Intermediate Hamiltonians for a donor with a Gaussian central cell

In the continuum in three dimensions, H = −½∇² + V(r) in atomic units, with V(r) = −1/r − 2e^(−4r²). Bound the lowest level E with ℓ = 0 and with ℓ = 1, by splitting off a solvable Coulomb Hamiltonian H₀ and projecting the rest on N functions. Errors, in brackets, are relative to the binding energy.

Bounds are rounded outwards (lower ones down, upper ones up), and the Sturmians' κ and Z in the safe direction. Errors come from the printed numbers.

Write H = H₀ + W with W > 0. By Cauchy–Schwarz, W ≥ Σ|i⟩(B⁻¹)ᵢⱼ⟨j| for any N functions, where Bᵢⱼ = ⟨i|1/W|j⟩. Bazley takes H₀'s lowest eigenstates, so the levels are bounded below by those of an N×N matrix, but capped at the first level of H₀ that is left out. Ritz's upper bound uses ⟨i|W|j⟩ in place of B⁻¹. Integrals and eigenvalues are enclosed in interval arithmetic, and errors are measured from the middle of a validated node count's interval. The tables give that matrix's lowest eigenvalue, the cap, and the resulting bounds.

For ℓ = 0, −0.728245 < E < −0.728244, and the next level is between −0.14580 and −0.14579. The base potential −1.5/r leaves W = 0.5/r − 2e^(−4r²). H₀'s levels begin −9/8, −9/32 and −1/8, and its first two reduced radial functions are r e^(−3r/2) and (1 − 3r/4)r e^(−3r/4). In the first, ⟨1/W⟩ ≈ 2.95232, whose inverse 0.338717 replaces ⟨W⟩ ≈ 0.4046003. For N = 2, with normalized functions, B ≈ [[2.95232, −0.443877], [−0.443877, 8.09637]] and B⁻¹ ≈ [[0.341532, 0.0187242], [0.0187242, 0.124539]].
N | matrix's lowest | cap | lower | Ritz | lower, next level
1 | −0.7863 | −9/32 | −0.787 (8.1%) | −0.7203 (1.1%) | −0.282 (93%)
2 | −0.78403 | −1/8 | −0.785 (7.8%) | −0.7238 (0.61%) | −0.157 (7.7%)
3 | −0.7836 | −9/128 | −0.784 (7.7%) | −0.7243 (0.54%) | −0.1544 (5.9%)
4 | −0.7834 | −0.045 | −0.784 (7.7%) | −0.7245 (0.51%) | −0.1538 (5.5%)
6 | −0.7833 | −9/392 | −0.784 (7.7%) | −0.7246 (0.50%) | −0.1534 (5.2%)

Bound Coulomb states are not complete, but the Sturmians Sₙ, which are r e^(−κr) times Laguerre polynomials orthonormal in the weight 1/r, are. With a base −Z/r, they make H₀ + ½κ² diagonal, with entries κ(n + 1) − Z for n = 0, 1, …. Projecting W on Sₙ/r then proves E ≥ −½κ² if that diagonal plus B⁻¹ is positive, and no omitted entry is negative. Any Z ≥ 1.5 keeps W positive, and Z is taken about as large as the omitted entries allow. The Ritz column uses its own κ, at which −½κ² is its result. For N = 1, κ = 1.2154 and Z = 2.43 give the entries −1.2146 and 0.0008, and B⁻¹ ≈ 1.214615 lifts the first to 0.000015. For N = 2, κ = 1.2098 and Z = 3.6 give the entries −2.3902, −1.1804 and 0.0294. Then B ≈ [[0.41731794, 0.021643607], [0.021643607, 0.40276260]], and the sum [[0.0127516, −0.129130], [−0.129130, 1.30939]] has determinant 0.000022.
N | κ | Z | lower | Sturmian Ritz | time
1 | 1.2154 | 2.43 | −0.739 (1.5%) | −0.706 (3.1%) | 60 ms
2 | 1.2098 | 3.6 | −0.7319 (0.50%) | −0.7245 (0.51%) | 0.2 s
3 | 1.2084 | 4.8 | −0.7302 (0.27%) | −0.7264 (0.25%) | 0.3 s
4 | 1.20761 | 6 | −0.72917 (0.13%) | −0.7264 (0.25%) | 0.4 s
6 | 1.20702 | 8.4 | −0.72845 (0.028%) | −0.72725 (0.14%) | 0.7 s
From below, one Sturmian beats the best result with six bound states.

For ℓ = 1, −0.1259454 < E < −0.1259453, and the next level is between −0.05589 and −0.05588. With the base −1.5/r, H₀'s levels begin −9/32, −1/8 and −9/128, and its first two reduced radial functions are r²e^(−3r/4) and (1 − r/4)r²e^(−r/2). In the first, ⟨1/W⟩ ≈ 6.68300, whose inverse 0.149633 replaces ⟨W⟩ ≈ 0.182968. For N = 2, with normalized functions, B ≈ [[6.683002, −2.349808], [−2.349808, 16.67218]] and B⁻¹ ≈ [[0.1574353, 0.02218922], [0.02218922, 0.06310755]].
N | matrix's lowest | cap | lower | Ritz | lower, next level
1 | −0.13162 | −1/8 | −0.1317 (4.6%) | −0.098 (22%) | −0.1250 (124%)
2 | −0.13094 | −9/128 | −0.1310 (4.0%) | −0.1221 (3.1%) | −0.0704 (26%)
3 | −0.13047 | −0.045 | −0.1305 (3.6%) | −0.1231 (2.3%) | −0.0579 (3.6%)
4 | −0.13025 | −1/32 | −0.1303 (3.5%) | −0.1235 (1.9%) | −0.0579 (3.6%)
6 | −0.13005 | −9/512 | −0.1301 (3.3%) | −0.1238 (1.7%) | −0.0578 (3.4%)

The deeper base −4/r, tuned for N = 6, has the levels −2, −8/9 and −0.5. In its lowest state, ⟨1/W⟩ ≈ 0.422230, whose inverse 2.36838 replaces ⟨W⟩ ≈ 2.86681. For N = 2, with normalized functions, B ≈ [[0.4222301, −0.1447063], [−0.1447063, 1.043054]] and B⁻¹ ≈ [[2.48661, 0.344975], [0.344975, 1.00658]].
N | matrix's lowest | cap | lower | Ritz | lower, next level
1 | 0.3684 | −8/9 | −0.889 (606%) | 0.867 (788%) | −0.889 (1490%)
2 | −0.0890 | −0.5 | −0.500 (297%) | −0.068 (46%) | −0.500 (795%)
3 | −0.12468 | −0.32 | −0.320 (154%) | −0.1230 (2.3%) | −0.320 (473%)
4 | −0.126129 | −2/9 | −0.223 (77%) | −0.12574 (0.16%) | −0.223 (299%)
6 | −0.126137 | −1/8 | −0.12614 (0.15%) | −0.12576 (0.15%) | −0.1250 (124%)
The cap sets the lower bound on E at N = 1, 2, 3 and 4.

With Sturmians, the entries are κ(n + 2) − Z. For N = 1, κ = 0.5041 and Z = 1.51 give the entries −0.5018 and 0.0023, and B⁻¹ ≈ 0.501891 lifts the first to 0.000091. For N = 2, κ = 0.50227 and Z = 2 give the entries −0.99546, −0.49319 and 0.00908. Then B ≈ [[1.0045023, 0.0075197883], [0.0075197883, 1.0126187]], and the sum [[0.0001132, −0.007393], [−0.007393, 0.4944]] has determinant 1.3×10⁻⁶.
N | κ | Z | lower | Sturmian Ritz | time
1 | 0.5041 | 1.51 | −0.1271 (0.92%) | −0.125846 (0.079%) | 80 ms
2 | 0.50227 | 2 | −0.12614 (0.15%) | −0.125866 (0.063%) | 0.2 s
3 | 0.50206 | 2.5 | −0.126033 (0.070%) | −0.125876 (0.055%) | 0.3 s
4 | 0.501974 | 3 | −0.125989 (0.035%) | −0.125891 (0.043%) | 0.4 s
6 | 0.501917 | 4 | −0.125961 (0.012%) | −0.125914 (0.025%) | 0.8 s
From below, three Sturmians beat the best result with six bound states.